Which orbitals give the best lower bound from a few operators: 6 electrons in 6 orbitals of beryllium difluoride with its Be–F3 bond stretched to 3.45 Å

Beryllium difluoride (BeF₂, SMILES F[Be]F, with its heavy atoms numbered from the left), with its Be–F3 bond stretched from 1.37 to 3.45 Å. It lies along z. We keep 6 electrons in 6 atom-centred combinations of RHF/6-31G* orbitals, and freeze the other 16. They are 1 = px(F3), 2 = py(F3), 3 = sp(Be→F3), 4 = p(F3→Be), 5 = px(Be), 6 = py(Be).

Let a_p and b_p remove an up and a down electron from orbital p, and E_pq = a_p†a_q + b_p†b_q. Then H = Σ h_pq E_pq + ½ Σ (pq|rs) (E_pq E_rs − δ_qr E_ps) is defined by these rounded integrals, with h_pq = h_qp and (pq|rs) = (qp|rs) = (rs|pq). Any others are set to zero. That can drop small repulsion integrals, apart from their mean field, which we add to h. With that and the rounding, this H is only a model of the active space. Energies are in millihartree.
h11 = −4174, h22 = −4174, h33 = −1295, h44 = −4145, h55 = −880, h66 = −880, h15 = 11, h26 = 11, h34 = 39
(11|11) = 886, (11|22) = 798, (11|33) = 192, (11|44) = 788, (11|55) = 147, (11|66) = 146, (22|22) = 886, (22|33) = 192, (22|44) = 788, (22|55) = 146, (22|66) = 147, (33|33) = 422, (33|44) = 203, (33|55) = 338, (33|66) = 338, (44|44) = 867, (44|55) = 152, (44|66) = 152, (55|55) = 365, (55|66) = 328, (66|66) = 365
(12|12) = 44, (14|14) = 44, (24|24) = 44, (34|34) = 2, (35|35) = 53, (36|36) = 53, (56|56) = 18
(11|15) = −4, (11|26) = −4, (11|34) = −14, (22|15) = −4, (22|26) = −4, (22|34) = −14, (33|34) = −3, (44|15) = −3, (44|26) = −3, (44|34) = −15, (55|34) = −4, (66|34) = −4

E₀ is the lowest energy of this finite-basis H for 6 electrons with total spin 0. ⟨H⟩ is linear in the moments γ_pq = ⟨E_pq⟩ and Γ(pq|rs) = ⟨E_pq E_rs⟩ − δ_qr γ_ps, the spin-free one- and two-electron reduced density matrices (RDMs). As H is real, we can take the state to be real, with γ_pq = γ_qp and Γ(pq|rs) = Γ(rs|pq) = Γ(qp|sr). Minimizing ⟨H⟩ over all values of the moments that meet a chosen set of necessary conditions is a semidefinite program, and gives a lower bound (the variational 2-RDM method, or bootstrap).

Our operators are the excitations E_pq, the triplet excitations M_pq = √6 b_p†a_q, the singlet pairs S_pq = b_q a_p + b_p a_q, the triplet pairs T_pq = √6 a_q a_p, the hole pairs S† and T†, and c_p = √2 a_p and c†. The square roots only clear fractions. Averaging a state over all directions of its spin leaves γ and Γ unchanged, so we always do so, for trial states too. Then γ and Γ determine the averages of our operators' products. Normal ordering gives
⟨E_pq†E_rs⟩ = δ_pr γ_qs + Γ(qp|rs)
⟨M_pq†M_rs⟩ = 3δ_pr γ_qs − Γ(qp|rs) − 2Γ(qs|rp)
⟨S_pq†S_rs⟩ = Γ(pr|qs) + Γ(ps|qr)
⟨c_p†c_q⟩ = γ_pq
For holes, replace γ_pq by 2δ_pq − γ_pq, and add 2δ_pq w_rs + 2δ_rs w_pq − δ_ps w_rq − δ_rq w_ps to each Γ(pq|rs), where w = δ − γ.

The N-representability conditions that we impose are:
- Sum rules, two for the number of electrons and one for the total spin: Σ γ_pp = 6, Σ_r Γ(pq|rr) = 5γ_pq and Σ_r Γ(pr|rq) = −γ_pq.
- Box bounds: 0 ≤ γ_pp ≤ 2, 0 ≤ Γ(pp|qq) ≤ 4, and any other γ is within ±1 and Γ within ±2.
- ⟨A†A⟩ ≥ 0 for each single operator A above.
- The square O†O has ⟨O†O⟩ ≥ 0 for every real combination O of the operators in a chosen basis, so that their moment matrix ⟨A†B⟩ is positive semidefinite. It has a block for each type of operator, and the constant 1 counts as type E. Complete blocks give the P (S, T), Q (S†, T†) and G (E, M) conditions.

This H is small enough to diagonalize, so we do that first. To make a trial state, we take the main kets of the exact lowest state, and optimize and round their amplitudes. This trial state, which we don't normalize, gives an upper bound. In its kets, pq creates the singlet pair a_p†b_q† + a_q†b_p†, and pp creates a_p†b_p†.
ψ = 200|11 22 34⟩ + 103|11 22 44⟩ + 10|11 22 33⟩ + 4|11 26 44⟩ + 4|15 22 44⟩ + |11 26 34⟩ + |15 22 34⟩
Its energy is U ≈ −13240.509. The orbitals hold 2.00, 2.00, 0.88, 1.12, 0.00 and 0.00 electrons. By the gap we mean U minus the lower bound, and by a gain or loss a rise or fall of the lower bound. We also solve with complete blocks beforehand, and use that bound and E₀ to judge our progress and decide when to stop.

We start with these operators in the basis:
Complete blocks: S, T
The bound is then −13375.7.

A complete block is the same condition in any orbitals, but a few operators are not, and nor are the box bounds. We add up to 16 operators in these orbitals, and then start again in localized orbitals that span the same space. To set that budget, we made a first run in each set of orbitals, not shown here. Each could go past 16 operators while its gap was still large, but had to stop once it had 28 or more. They added 11 and 16 respectively. We took the smallest number, but at least 16. At each step we look for single operators or small groups that would rule out the current minimizer, and shortlist them, mainly by cheap estimates that use ψ. We try each candidate by solving again, and keep the one that raises the bound most per operator. Those that we show or work through are picked afterwards: the winner, and a sample that favours large gains and violations. Choices are made before rounding, and ties or very near ties are broken arbitrarily. Gains, losses and computed bounds follow from the rounded gaps, so a very small gain or loss shows as zero. Moments, matrix entries, weights and other diagnostics are each rounded from unrounded values, so they can disagree in the last digits, or show as zero when small. Numbers are computed in floating point unless they are called proved. Proved bounds are rounded outwards, and the windows between them come from the printed numbers, as do percentages. By the minimizer we mean the optimal moments, taken near their analytic centre if they aren't unique.

The dual solution is a certificate: it writes ⟨H⟩ as the bound plus nonnegative terms, such as weighted squares. A term's slack is its value in ψ, so the slacks add up to the gap and show where the bound, or ψ, falls short. In a tight certificate, an operator's square can therefore have a large weight only if the operator nearly annihilates ψ. A certificate's split into squares isn't unique, so squares that we quote in different places can come from different splits. If a square averages to −v at the minimizer, forcing it up to zero should raise the bound by about kv²/2, where k is its stiffness. A new operator often gains more than that, since it allows other squares too. One extra solve gives the stiffness of every square: 1/k = gᵀ(∇²Φ)⁻¹g, where g is the gradient of that average with respect to the independent moments, and Φ = −μ Σ log det is the interior-point solver's barrier, summed over the blocks and scalar inequalities, at the central path's point with μ = gap/200. These estimates can be a poor guide, so we leave them out at steps where box bounds account for much of the gap.

Step 1. The gap is 135.2. We try 12 candidates, and show 10.
Terms with most slack, taking at most one from each block: the square of S11 + S22 + 0.99 S44 + 0.14 S33 + … with weight 11 has 93.
(a) The minimizer has Γ(12|12) = −1.01 (0.00 in ψ; coefficient 44 in ⟨H⟩, counting every term with this moment), Γ(14|14) = −0.49 (0.00 in ψ; coefficient 44 in ⟨H⟩), Γ(24|24) = −0.49 (0.00 in ψ; coefficient 44 in ⟨H⟩), γ11 = 1.75, γ22 = 1.75, γ44 = 1.49, Γ(11|11) = 1.50, Γ(22|22) = 1.50 and Γ(44|44) = 0.98. For O = S11† + S22† + 0.7 S44†,
⟨O†O⟩ = [4 − 4γ11 + 2Γ(11|11)] + [4 − 4γ22 + 2Γ(22|22)] + 0.49[4 − 4γ44 + 2Γ(44|44)] + 4Γ(12|12) + 2.8Γ(14|14) + 2.8Γ(24|24) = 0.00 + 0.00 + 0.00 − 4.04 − 1.37 − 1.37 = −6.78, against less than 0.01 in ψ.
Adding S11†, S22† and S44† would give the enlarged matrix the lowest eigenvalue −2.7, whose eigenvector's square has stiffness 67, which suggests a gain of 244, except that a gain can't exceed the gap. They gain 87.3.
(b) The minimizer has γ34 = 0.97 (0.50 in ψ; coefficient 78 in ⟨H⟩) and γ33 = 1.00. For O = c4† + 0.8 c3†,
⟨O†O⟩ = [2 − γ44] + 0.64[2 − γ33] − 1.6γ34 = 0.51 + 0.64 − 1.55 = −0.40, against 0.80 in ψ.
Adding c3† and c4† would give eigenvalue −0.24 and stiffness 300, so we expect 8.6. They gain 6.9.
(c) The minimizer has Γ(11|22) = 3.00 and Γ(12|21) = −1.50. For O = M12 − M21,
⟨O†O⟩ = [3γ22 − 2Γ(11|22) − Γ(12|21)] + [3γ11 − 2Γ(11|22) − Γ(12|21)] + 6Γ(12|12) = 0.75 + 0.75 − 6.06 = −4.56, against less than 0.01 in ψ.
Adding M12 and M21 would give eigenvalue −2.3 and stiffness 1.7, so we expect 4.5. They gain 1.9.
Gains from other candidates: M33 and M34 → 2.8; M34 and M44 → 5.0; S11† and S22† → 3.8; S11†, S22† and S34† → 9.9; S33† and S34† → 39.0; T35† and T45† → 7.0; T36† and T46† → 7.0.
We keep S11†, S22† and S44†.

Step 2. The gap is 47.9. We try 12 candidates, and show 9.
Terms with most slack: the square of S33† with weight 29 has 14; the square of T23 − 0.79 T24 − 0.35 T36 − 0.08 T46 with weight 4.8 has 11.
The off-diagonal moments that lower the minimizer's energy most, relative to ψ, are Γ(11|34) = 2 (1.00 in ψ; coefficient −28 in ⟨H⟩), Γ(22|34) = 2 (1.00 in ψ; coefficient −28 in ⟨H⟩) and Γ(34|44) = 0.85 (0.45 in ψ; coefficient −30 in ⟨H⟩).
add | lowest eigenvector of the enlarged matrix | eigenvalue −v | eigenvector's square in ψ | k | kv²/2 | gain
E11, E33, E43 | 0.6 E43 + 0.6 E33 − 0.6 E11 | −0.77 | 0.43 | 60 | 18 | 18.3
E22, E33, E43 | 0.6 E43 + 0.6 E33 − 0.6 E22 | −0.77 | 0.43 | 60 | 18 | 18.3
M33, M34 | 0.8 M34 − 0.6 M33 | −0.85 | 0.11 | 14 | 5.1 | 2.9
M33, M34, M44 | 0.8 M34 + 0.5 M44 − 0.4 M33 | −1.5 | 0.50 | 21 | 24 | 8.3
M34, M44 | 0.7 M34 + 0.7 M44 | −1.1 | 0.29 | 13 | 7.9 | 5.0
S33† | 0.7 S33† + 0.7 S44† + … | −0.049 | 0.29 | 110 | 0.1 | 0.2
S33†, S34† | 0.8 S33† + 0.6 S34† + 0.1 S44† | −1.5 | 0.07 | 86 | 97 | 45.6
S34† | S44† + 0.2 S34† + … | −0.046 | 0.042 | 180 | 0.2 | 0.8
T35†, T45† | 0.8 T45† + 0.6 T35† | −0.72 | 1.5 | 30 | 7.8 | 7.0
We keep S33† and S34†. To see why S33† and S34† go together, note that S33†|11 22 44⟩ = −S34†|11 22 34⟩. These kets have amplitudes 103 and 200 in ψ, so they cancel in S33† + 0.52 S34†. Its square averages to 0.0022 in ψ, against 0.47 for S33† alone. The new certificate has S34† in the square of S33† + 0.51 S34† + …, with weight 31.

Step 3. The gap is 2.344. We try 14 candidates, and show 9.
(a) The minimizer has γ15 = 0.16 (0.02 in ψ; coefficient 22 in ⟨H⟩). For A = M35 and B = M31,
⟨A†A⟩ = 3γ55 − 2Γ(33|55) − Γ(35|53) = 0.054
⟨A†B⟩ = 3γ15 − Γ(13|35) − 2Γ(15|33) = 0.50, ⟨B†B⟩ = 3γ11 − 2Γ(11|33) − Γ(13|31) = 3.29
So O = A − 0.15B has ⟨O†O⟩ = −0.022, against 0.064 in ψ.
Adding M31 and M35 would give eigenvalue −0.022 and stiffness 1100, so we expect 0.27. They gain 0.184.
(b) The minimizer has Γ(11|26) = 0.38 (0.04 in ψ; coefficient −8 in ⟨H⟩) and Γ(11|15) = 0.19 (0.02 in ψ; coefficient −8 in ⟨H⟩). For A = E26, B = E33, C = E15 and D = E11,
⟨A†A⟩ = γ66 + Γ(26|62) = 0.04
⟨A†B⟩ = Γ(26|33) = −0.01, ⟨B†B⟩ = γ33 + Γ(33|33) = 0.89
⟨A†C⟩ = Γ(15|62) = 0.04, ⟨B†C⟩ = Γ(15|33) = −0.01, ⟨C†C⟩ = γ55 + Γ(15|51) = 0.04
⟨A†D⟩ = Γ(11|26) = 0.38, ⟨B†D⟩ = Γ(11|33) = 1.77, ⟨C†D⟩ = γ15 + Γ(11|15) = 0.35, ⟨D†D⟩ = γ11 + Γ(11|11) = 3.95
So O = A + B + 0.9C − 0.6D has ⟨O†O⟩ = −0.54, against 0.16 in ψ.
Adding E11, E15, E26 and E33 would give eigenvalue −0.17 and stiffness 140, so we expect 2.0. They gain 1.554.
Gains from other candidates: E11, E15 and E33 → 0.718; M26 and M43 → 0.000; M32 and M36 → 0.184; S15† → 0.053; S26† → 0.053; T12†, T16†, T25† and T56† → 0.641; T23† and T36† → 0.187.
We keep E11, E15, E26 and E33. Note that E33|11 22 34⟩ = 0.5 E11|11 22 34⟩. So this ket of ψ is annihilated by E33 − 0.5 E11. Its square averages to 0.12 in ψ, against 0.89 for E33 alone. The new certificate has E11 in the square of E26 + 0.93 E15 + 0.58 E33 − 0.3 E11, with weight 7.2, and its cross terms with E11 supply −4.3 of the coefficient −8 of Γ(11|26) in ⟨H⟩.

Step 4. The gap is 0.790. We try 20 candidates.
Slack in each block or other part of the certificate, leaving out any that rounds to zero: single operators 0.01, E 0.17, S 0.33, S† 0.07, T 0.21.
Terms with most slack: the square of E26 + 0.93 E15 + 0.58 E33 − 0.3 E11 with weight 7.2 has 0.17; the square of S26 − 0.23 S33 − 0.06 S22 + … with weight 14 has 0.16; the square of T25 + 0.31 T16 + 0.05 T12 + 0.04 T56 with weight 11 has 0.11.
As a check, we then solve for each operator not yet in block E, with these gains: the constant → 0.317; E12 → 0.000; E13 → 0.000; E14 → 0.000; E16 → 0.000; E21 → 0.000; E22 → 0.457; E23 → 0.000; E24 → 0.000; E25 → 0.000; E31 → 0.000; E32 → 0.000; E34 → 0.001; E35 → 0.000; E36 → 0.000; E41 → 0.000; E42 → 0.000; E43 → 0.005; E44 → 0.134; E45 → 0.000; E46 → 0.000; E51 → 0.000; E52 → 0.000; E53 → 0.000; E54 → 0.000; E55 → 0.006; E56 → 0.000; E61 → 0.000; E62 → 0.002; E63 → 0.000; E64 → 0.000; E65 → 0.000; E66 → 0.017.
The best of these is also the best of our candidates. We keep E22, which counts the electrons in py(F3). Note that E33|11 22 34⟩ = 0.5 E22|11 22 34⟩. So this ket of ψ is annihilated by E33 − 0.5 E22. Its square averages to 0.12 in ψ, against 0.89 for E33 alone. The new certificate has E22 in the square of E15 + E26 + 0.46 E33 − 0.12 E22 + …, with weight 13, and its cross terms with E22 supply −3.0 of the coefficient −8 of Γ(15|22) in ⟨H⟩.

Step 5. The gap is 0.333. We try 18 candidates, and show 6.
add | eigenvector | −v | in ψ | k | kv²/2 | gain
1 | 0.5 E15 + 0.5 E26 + 0.2 E33 − 0.7 + … | −0.012 | 0.0023 | 4100 | 0.30 | 0.086
E43 | 0.7 E33 + 0.4 E15 + 0.4 E26 + 0.2 E43 + … | −0.017 | 0.0009 | 220 | 0.032 | 0.121
E44 | 0.6 E44 − 0.5 E15 − 0.5 E26 − 0.2 E11 + … | −0.067 | 0.012 | 88 | 0.20 | 0.088
M22, M26 | 0.7 M26 − 0.7 M22 | −0.053 | 0.0005 | 72 | 0.10 | 0.044
S26† | 0.7 S26† − 0.5 S44† − 0.4 S33† + 0.3 S22† + … | −0.086 | 0.0027 | 0.76 | 0.003 | 0.045
T12†, T16†, T25† | 0.7 T12† + 0.5 T16† − 0.5 T25† | −0.073 | 0.0010 | 67 | 0.18 | 0.061
We keep E43, which moves an electron from sp(Be→F3) to p(F3→Be).

With 11 operators added, the bound is −13240.721 and the gap is 0.212. We stop here, because little is left to gain in this way.

The sum-of-squares certificate for the conditions that we chose, rounded to rational numbers and verified in exact arithmetic, proves E₀ ≥ −13240.722. These are some of its main squares:
weight | operator | slack
113 | S33 − 0.1 S34 + 0.08 S44 + … | 0.008
68 | S44† + 0.16 S11† + 0.16 S22† − 0.13 S33† + … | 0.003
51 | E33 − 0.25 E11 − 0.25 E22 + 0.25 E43 + … | 0.070
Note that S33|11 22 33⟩ = S34|11 22 34⟩. These kets have amplitudes 10 and 200 in ψ, so they cancel in S33 − 0.05 S34. Its square averages to less than 0.000001 in ψ, against 0.0044 for S33 alone.

With the trial state, we have proved −13240.722 ≤ E₀ ≤ −13240.508, a window of 0.214. Our earlier diagonalization gave E₀ ≈ −13240.521, so the lower bound is off by 0.201 and the upper by 0.013.

Now take localized orbitals. In terms of the first set of orbitals χ, they are:
1 = px(F3) ≈ χ1
2 = py(F3) ≈ χ2
3 = σ(Be–F3) ≈ 0.41χ3 + 0.91χ4
4 = σ*(Be–F3) ≈ 0.91χ3 − 0.41χ4
5 = px(Be) ≈ χ5
6 = py(Be) ≈ χ6
The integrals are rounded afresh, so E₀ may change a little:
h11 = −4173, h22 = −4173, h33 = −3633, h44 = −1806, h55 = −883, h66 = −883, h15 = 67, h26 = 67, h34 = 1095
(11|11) = 885, (11|22) = 798, (11|33) = 676, (11|44) = 304, (11|55) = 147, (11|66) = 147, (22|22) = 885, (22|33) = 676, (22|44) = 304, (22|55) = 147, (22|66) = 147, (33|33) = 649, (33|44) = 332, (33|55) = 181, (33|66) = 181, (44|44) = 382, (44|55) = 309, (44|66) = 309, (55|55) = 365, (55|66) = 328, (66|66) = 365
(12|12) = 44, (13|13) = 36, (14|14) = 9, (23|23) = 36, (24|24) = 9, (34|34) = 131, (35|35) = 8, (36|36) = 8, (45|45) = 45, (46|46) = 45, (56|56) = 18
(11|15) = −17, (11|26) = −15, (11|34) = −233, (22|15) = −15, (22|26) = −17, (22|34) = −233, (33|15) = −11, (33|26) = −11, (33|34) = −197, (44|34) = 18, (55|15) = 3, (55|26) = 2, (55|34) = 67, (66|15) = 2, (66|26) = 3, (66|34) = 67
(13|14) = −17, (13|45) = 2, (15|34) = 6, (23|24) = −17, (23|46) = 2, (26|34) = 6, (35|45) = 19, (36|46) = 19

As before, we first diagonalize H, solve with complete blocks, and make a trial state:
ψ = 100|11 22 33⟩ − 52|11 22 44⟩ + 41|11 22 34⟩ − |11 26 34⟩ + |11 26 44⟩ − |15 22 34⟩ + |15 22 44⟩
Its energy is U ≈ −13239.733, and its correlation energy, counted from its first ket, is 69. The orbitals hold 2.00, 2.00, 1.45, 0.55, 0.00 and 0.00 electrons.

With the same starting basis, the bound is −13424.6.

Step 1. The gap is 184.9. We try 12 candidates, and show 9.
(a) The minimizer has Γ(33|44) = 2.03 (0.21 in ψ), γ34 = 0.83 (0.24 in ψ; coefficient 2190 in ⟨H⟩), Γ(34|44) = −0.62 (−0.27 in ψ; coefficient 36 in ⟨H⟩), γ33 = 1.63, γ44 = 1.38, Γ(34|43) = −1.01 and Γ(44|44) = 0.76. For O = M43 − M44,
⟨O†O⟩ = [3γ33 − 2Γ(33|44) − Γ(34|43)] + [3γ44 − 3Γ(44|44)] − 2[3γ34 − 3Γ(34|44)] = 1.84 + 1.86 − 8.70 = −5.00, against 1.3 in ψ.
Adding M43 and M44 gains 23.7.
(b) For O = S34† + S44†,
⟨O†O⟩ = [2 − γ33 − γ44 + Γ(33|44) + Γ(34|43)] + [4 − 4γ44 + 2Γ(44|44)] + 2[2Γ(34|44) − 2γ34] = 0.01 + 0.00 − 5.80 = −5.79, against 0.87 in ψ.
Adding S34† and S44† gains 61.6.
Gains from other candidates: E11, E34 and E43 → 28.5; E22, E34 and E43 → 28.5; M31 and M41 → 26.4; M32 and M42 → 26.4; M34, M43 and M44 → 24.7; S11† and S22† → 14.9; S33†, S34† and S44† → 87.5.
We keep S34† and S44†. Note that S34†|11 22 34⟩ = −S44†|11 22 33⟩. These kets have amplitudes 41 and 100 in ψ, so they cancel in S34† + 0.41 S44†. Its square averages to 0.0010 in ψ, against 0.42 for S34† alone. The new certificate has S44† in the square of S34† + 0.38 S44†, with weight 37.

Step 2. The gap is 123.3. We try 13 candidates, and show 7.
Terms with most slack: the square of S11 + S22 + 0.84 S33 − 0.69 S34 + … with weight 11 has 93.
(a) The minimizer has Γ(13|13) = −1.05 (0.00 in ψ; coefficient 36 in ⟨H⟩) and Γ(23|23) = −1.05 (0.00 in ψ; coefficient 36 in ⟨H⟩). For A = S33†, B = S11† and C = S22†,
⟨A†A⟩ = 4 − 4γ33 + 2Γ(33|33) = 0.08
⟨A†B⟩ = 2Γ(13|13) = −2.11, ⟨B†B⟩ = 4 − 4γ11 + 2Γ(11|11) = 0
⟨A†C⟩ = 2Γ(23|23) = −2.11, ⟨B†C⟩ = 2Γ(12|12) = −0.38, ⟨C†C⟩ = 4 − 4γ22 + 2Γ(22|22) = 0
So O = A + 0.8B + 0.8C has ⟨O†O⟩ = −7.2, against 0.67 in ψ.
Adding S11†, S22† and S33† would give eigenvalue −3.2 and stiffness 34, so we expect 174, except that a gain can't exceed the gap. They gain 117.8, and separately they gain 3.0, 3.0 and 25.9.
(b) The minimizer has Γ(33|34) = −0.80 (0.51 in ψ; coefficient −394 in ⟨H⟩), γ33 = 1.86 (1.45 in ψ), γ34 = 0.15, γ44 = 0.67, Γ(33|33) = 1.76, Γ(33|44) = 1.16 and Γ(34|43) = −0.43. For O = S33† + S34†,
⟨O†O⟩ = [4 − 4γ33 + 2Γ(33|33)] + [2 − γ33 − γ44 + Γ(33|44) + Γ(34|43)] + 2[2Γ(33|34) − 2γ34] = 0.08 + 0.20 − 3.80 = −3.52, against 2.2 in ψ.
Adding S33† would give eigenvalue −1.8 and stiffness 14, so we expect 23. It gains 25.9.
Gains from other candidates: M22, M33 and M34 → 8.6; M33 and M34 → 8.5; M33, M34 and M43 → 10.2; S11† → 3.0; S22† → 3.0.
We keep S11†, S22† and S33†.

Step 3. The gap is 5.54. We try 12 candidates, and show 6.
Slack by part: S 2.3, S† 0.1, T 3.1.
add | eigenvector | −v | in ψ | k | kv²/2 | gain
M15, M33, M34 | 0.7 M15 − 0.6 M33 − 0.4 M34 | −0.52 | <0.001 | 5.5 | 0.74 | 0.48
M26, M33, M34 | 0.7 M26 − 0.6 M33 − 0.4 M34 | −0.52 | <0.001 | 5.5 | 0.74 | 0.48
S15† | 0.7 S11† − 0.6 S15† − 0.2 S33† − 0.1 S44† + … | −0.15 | 0.003 | 27 | 0.30 | 0.44
S26† | 0.7 S22† − 0.6 S26† − 0.2 S33† − 0.1 S44† + … | −0.15 | 0.003 | 27 | 0.30 | 0.44
T12†, T16† | 0.8 T12† − 0.6 T16† | −0.23 | <0.001 | 10 | 0.26 | 0.54
T12†, T16†, T25† | 0.8 T12† − 0.4 T16† + 0.4 T25† | −0.30 | 0.001 | 17 | 0.77 | 1.07
We keep S15†, which puts a singlet pair into px(F3) and px(Be). Since S15† puts an electron into the nearly full px(F3), it nearly annihilates ψ, and its square averages to only 0.0007 there. The new certificate has S15† in the square of S34† − 0.81 S11† + 0.41 S44† + 0.29 S15† + …, with weight 6.6, and its cross terms with S15† supply −6.1 of the coefficient −34 of Γ(11|15) in ⟨H⟩.

Step 4. The gap is 5.10. We try 12 candidates, and show 7.
Terms with most slack: the square of T25 − 0.66 T16 + 0.21 T12 − 0.08 T56 with weight 7.0 has 2.2; the square of S26 − 0.56 S44 − 0.4 S34 − 0.13 S22 + … with weight 11 has 1.0.
add | eigenvector | −v | in ψ | k | kv²/2 | gain
E11, E26, E44 | 0.9 E26 + 0.3 E44 − 0.2 E11 | −0.064 | 0.11 | 250 | 0.51 | 0.45
M22, M26 | 0.8 M26 + 0.6 M22 | −0.26 | <0.001 | 11 | 0.37 | 0.37
M23, M24 | 0.7 M24 + 0.7 M23 | −0.59 | <0.001 | 0.24 | 0.04 | 0.03
M26, M33 | 0.9 M26 − 0.5 M33 | −0.24 | 0.14 | 10 | 0.29 | 0.38
S23†, S24† | 0.7 S23† − 0.7 S24† | −0.56 | <0.001 | 0.88 | 0.14 | 0.06
S26† | 0.7 S22† − 0.7 S26† − 0.2 S33† − 0.08 S44† + … | −0.18 | 0.002 | 31 | 0.50 | 0.57
T12†, T16† | 0.8 T12† − 0.7 T16† | −0.28 | <0.001 | 10 | 0.39 | 0.59
We keep S26†, which puts a singlet pair into py(F3) and py(Be). Since S26† puts an electron into the nearly full py(F3), it nearly annihilates ψ, and its square averages to only 0.0007 there. The new certificate has S26† in the square of S22† − 0.96 S34† − 0.39 S44† − 0.28 S26† + …, with weight 6.6, and its cross terms with S26† supply −7.5 of the coefficient −34 of Γ(22|26) in ⟨H⟩.

Step 5. The gap is 4.53. We try 12 candidates, and show 9.
(a) The minimizer has Γ(23|36) = −0.20 (0.01 in ψ; coefficient 0 in ⟨H⟩) and Γ(23|46) = −0.16 (−0.01 in ψ; coefficient 4 in ⟨H⟩). For A = M26, B = M33 and C = M34,
⟨A†A⟩ = 3γ66 − 2Γ(22|66) − Γ(26|62) = 0
⟨A†B⟩ = −2Γ(23|36) − Γ(26|33) = 0.15, ⟨B†B⟩ = 3γ33 − 3Γ(33|33) = 0.62
⟨A†C⟩ = −2Γ(23|46) − Γ(26|43) = 0.26, ⟨B†C⟩ = 3γ34 − 3Γ(33|34) = −0.81, ⟨C†C⟩ = 3γ44 − 2Γ(33|44) − Γ(34|43) = 1.01
So O = A − 0.8B − 0.7C has ⟨O†O⟩ = −0.62, against 0.005 in ψ.
Adding M26, M33 and M34 would give eigenvalue −0.29 and stiffness 5.2, so we expect 0.22. They gain 0.19.
(b) The minimizer has Γ(15|22) = 0.48 (−0.03 in ψ; coefficient −30 in ⟨H⟩). For A = E15, B = E44, C = E22 and D = E43,
⟨A†A⟩ = γ55 + Γ(15|51) = 0.059
⟨A†B⟩ = Γ(15|44) = −0.06, ⟨B†B⟩ = γ44 + Γ(44|44) = 0.89
⟨A†C⟩ = Γ(15|22) = 0.48, ⟨B†C⟩ = Γ(22|44) = 1.08, ⟨C†C⟩ = γ22 + Γ(22|22) = 3.92
⟨A†D⟩ = Γ(15|34) = −0.16, ⟨B†D⟩ = γ34 + Γ(34|44) = −0.02, ⟨C†D⟩ = Γ(22|34) = 0.51, ⟨D†D⟩ = γ33 + Γ(34|43) = 1.66
So O = A + 0.3B − 0.2C + 0.2D has ⟨O†O⟩ = −0.10, against 0.13 in ψ.
Adding E15, E22, E43 and E44 would give eigenvalue −0.091 and stiffness 190, so we expect 0.79. They gain 1.13.
Gains from other candidates: E11, E15, E22 and E26 → 0.97; E15, E22 and E44 → 0.45; M15, M26, M33 and M34 → 0.52; M15, M33 and M34 → 0.19; T12†, T16† and T25† → 0.76; T12†, T16†, T25† and T56† → 1.01; T12† and T25† → 0.32.
We keep E15, E22, E43 and E44. The new certificate has E22 in the square of E15 + 0.16 E44 − 0.1 E22 + 0.08 E43, with weight 24, and its cross terms with E22 supply −4.7 of the coefficient −30 of Γ(15|22) in ⟨H⟩.

In tables, O combines the new operators, and perhaps some already in the basis, so that its square has a negative average at the minimizer.

Steps 6 to 9, showing only what we keep:
step | gap | add | O | ⟨O†O⟩ | in ψ | gain
6 | 3.40 | E11, E26 | E26 − 0.7 E11 + 0.6 E22 + 0.2 E43 | −0.20 | 0.089 | 1.22
7 | 2.182 | E34 | E26 + 0.8 E34 + 0.7 E44 + 0.5 E43 − 0.4 E11 | −0.23 | 0.023 | 1.246
8 | 0.936 | 1 | E34 − 0.93 E11 + 0.8 E44 + 0.5 E43 + 1.05 | −0.013 | 0.0021 | 0.409
9 | 0.527 | E33 | E11 − 0.8 E34 + 0.67 E33 − 0.43 E43 − 2.67 | −0.0026 | 0.0013 | 0.125

With 16 operators added, the bound is −13240.135 and the gap is 0.402.

The sum-of-squares certificate for the conditions that we chose, rounded to rational numbers and verified in exact arithmetic, proves E₀ ≥ −13240.135. These are some of its main squares:
weight | operator | slack
111 | S44 + 0.83 S34 + 0.18 S33 + … | 0.057
75 | E22 + E11 − 0.74 E34 − 4.66 + … | 0.057
14 | S22† + 0.76 S11† − 0.64 S34† + 0.61 S33† + … | 0.056

With the trial state, we have proved −13240.135 ≤ E₀ ≤ −13239.732, a window of 0.403, or 0.58% of ψ's correlation energy. Our earlier diagonalization gave E₀ ≈ −13239.858, so the lower bound is off by 0.277 and the upper by 0.126.

Each set of orbitals has its own trial state, and complete blocks would leave them gaps of 0.013 and 0.126. So to compare them, we give how far each gap is above that:
operators added, at most | atom-centred orbitals | localized orbitals
0 | 135.2 | 184.8
3 | 47.9 | 123.2
6 | 2.331 | 4.97
10 | 0.320 | 4.40
13 | 0.199 | 2.056
16 | 0.199 | 0.276
The search in atom-centred orbitals stopped at 11 operators, so its column can't improve beyond that.